Casimir inequalities for a spin-(3/2, ½) Heisenberg strip with two sites, one triangle and two pentagons per cell

Each cell n ∈ ℤ has spins aₙ and bₙ of lengths 3/2 and ½ (ħ = 1), and

H = Σₙ [2 (aₙ·bₙ + bₙ·aₙ₊₂) + aₙ·bₙ₊₁ + aₙ·aₙ₊₂].

Bound the ground-state energy per cell, e, in exact rationals by adding angular momenta.

Bounds are rounded outwards (lower ones down, upper ones up), but a fraction's decimal after ≈ is rounded to the nearest. The gap and percentages come from the printed bounds.

Averaged over n, let x = ⟨aₙ·bₙ⟩, y = ⟨aₙ·bₙ₊₁⟩, z = ⟨aₙ·aₙ₊₂⟩ and u = ⟨bₙ·aₙ₊₂⟩, so that e = 2x + y + z + 2u. A block here is two groups of spins, with one coupling inside each and one between them. The pairs in a group of total length A add up to [A(A + 1) − Σs(s + 1)]/2, and groups of lengths A ≥ B have a scalar product in [−B(A + 1), AB]. A block's lowest level is a linear inequality on the means, and a linear program combines these.

Single bonds give x ≥ −5/4, y ≥ −5/4, z ≥ −15/4 and u ≥ −5/4, so e ≥ −5/2 − 5/4 − 15/4 − 5/2 = −10.

Blocks of three spins:
- (a₁ + b₁ + a₃)² ≥ 3/4 (spin ½ or more) puts its three pairs' sum at or above (3/4 − 2×15/4 − 3/4)/2, so x + z + u ≥ −15/4 (the last optimum had −25/4).
- With a₁ + a₃ of length 0, 1, 2 or 3, 4 b₁·(a₁ + a₃) + a₁·a₃ is at least 0 − 15/4 = −15/4, −4 − 11/4 = −27/4, −6 − 3/4 = −27/4 or −8 + 9/4 = −23/4, so 4x + z + 4u ≥ −27/4 (was −55/4).
Then e = (2/3)(x + z + u) + (1/3)(4x + z + 4u) + y ≥ −5/2 − 9/4 − 5/4 = −6. An optimal point is x = −3/4, y = −5/4, z = −11/4, u = −1/4. Such blocks of four, five or six gain nothing in x, y, z and u alone.

Bring in the uncoupled p = ⟨bₙ·aₙ₊₁⟩ and q = ⟨bₙ·bₙ₊₁⟩, which must cancel in the end:
- With a₁ + b₁ and b₂ + a₃ of lengths (1, 1), (1, 2), (2, 1) or (2, 2), 2 (a₁ + b₁)·(b₂ + a₃) + 3 a₁·b₁ + b₂·a₃ is at least −4 − 15/4 − 5/4 = −9, −6 − 15/4 + 3/4 = −9, −6 + 9/4 − 5/4 = −5 or −12 + 9/4 + 3/4 = −9, so 3x + 2y + 2z + 2u + p + 2q ≥ −9.
- b₂·(a₁ + a₄) ≥ −½×(3 + 1), so y + u ≥ −2.
- With b₁ + a₃ of length 1 or 2, −4 b₂·(b₁ + a₃) + b₁·a₃ is at least −2 − 5/4 = −13/4 or −4 + 3/4 = −13/4, so u − 4p − 4q ≥ −13/4.
- b₁·b₂ ≤ ½×½, so q ≤ 1/4.
Then e = (4/11)(3x + 2y + 2z + 2u + p + 2q) + (2/33)(x + z + u) + (7/33)(4x + z + 4u) + (3/11)(y + u) + (1/11)(u − 4p − 4q) − (4/11)q ≥ −36/11 − 5/22 − 63/44 − 6/11 − 13/44 − 1/11 = −129/22 ≈ −5.8636. An optimal point is x = −5/44, y = −49/44, z = −11/4, u = −39/44, p = 15/44, q = 1/4.

All two-group blocks of up to six among nine consecutive spins (ordered a₁, b₁, a₂, …), with 16 unknowns, give e ≥ −5.1861 from 16 inequalities, a separate certificate that is not printed. The uncoupled p and q were picked with hindsight, by trying subsets of the means in this program's certificate.

From above, take products of blocks in which two groups at full length are coupled to their least total spin. The projection theorem gives the moments, and a bond between blocks has their product. Periods of 1, 2, 3 and 4 cells were searched.
- Single spins, repeated every four cells: point a₁, b₁, a₂, b₄ up and b₂, a₃, b₃, a₄ down. Then x = (2×3/4 − 2×3/4)/4 = 0, y = −3/4, z = −9/4 and u = (−2×3/4 + 2×3/4)/4 = 0, so e ≤ −3.
- Pairs, repeated every four cells: couple a₃ with b₁ to total spin 1, pointing down, so that ⟨b₁·a₃⟩ = −5/4, ⟨aᶻ₃⟩ = −5/4 and ⟨bᶻ₁⟩ = 1/4; likewise a₂ with b₂, pointing up; likewise a₅ with b₃, pointing up; likewise a₄ with b₄, pointing down. Then x = (2×5/16 − 2×5/4)/4 = −15/32, y = −5/16, z = −25/16 and u = (−2×5/4 + 2×5/16)/4 = −15/32, so e ≤ −15/4 = −3.75.
- Up to four spins: nothing lower was found.

Numerically, locally translation-invariant density matrices on 8 spins certify e ≥ −4.983 (2 s for the best cluster tried), and a matrix-product state of bond dimension 32 certifies e ≤ −4.306 (2 s). The gap between the rational bounds −5.1861 (from all two-group blocks) and −15/4 is 1.44, about 33% of |e| ≈ 4.306.

The matrix-product state has x = −0.345, y = −0.709, z = −2.151, u = −0.378, p = 0.385 and q = 0.048 (uncertified). Its excess over −129/22, which includes its own error, is the sum of each inequality's slack times its multiplier:

inequality | slack | multiplier | product
3x + 2y + 2z + 2u + p + 2q ≥ −9 | 1.970 | 4/11 | 0.716
x + z + u ≥ −15/4 | 0.876 | 2/33 | 0.053
4x + z + 4u ≥ −27/4 | 1.707 | 7/33 | 0.362
y + u ≥ −2 | 0.913 | 3/11 | 0.249
u − 4p − 4q ≥ −13/4 | 1.140 | 1/11 | 0.104
q ≤ 1/4 | 0.202 | 4/11 | 0.073

These products, from the rounded means, add up to 1.557.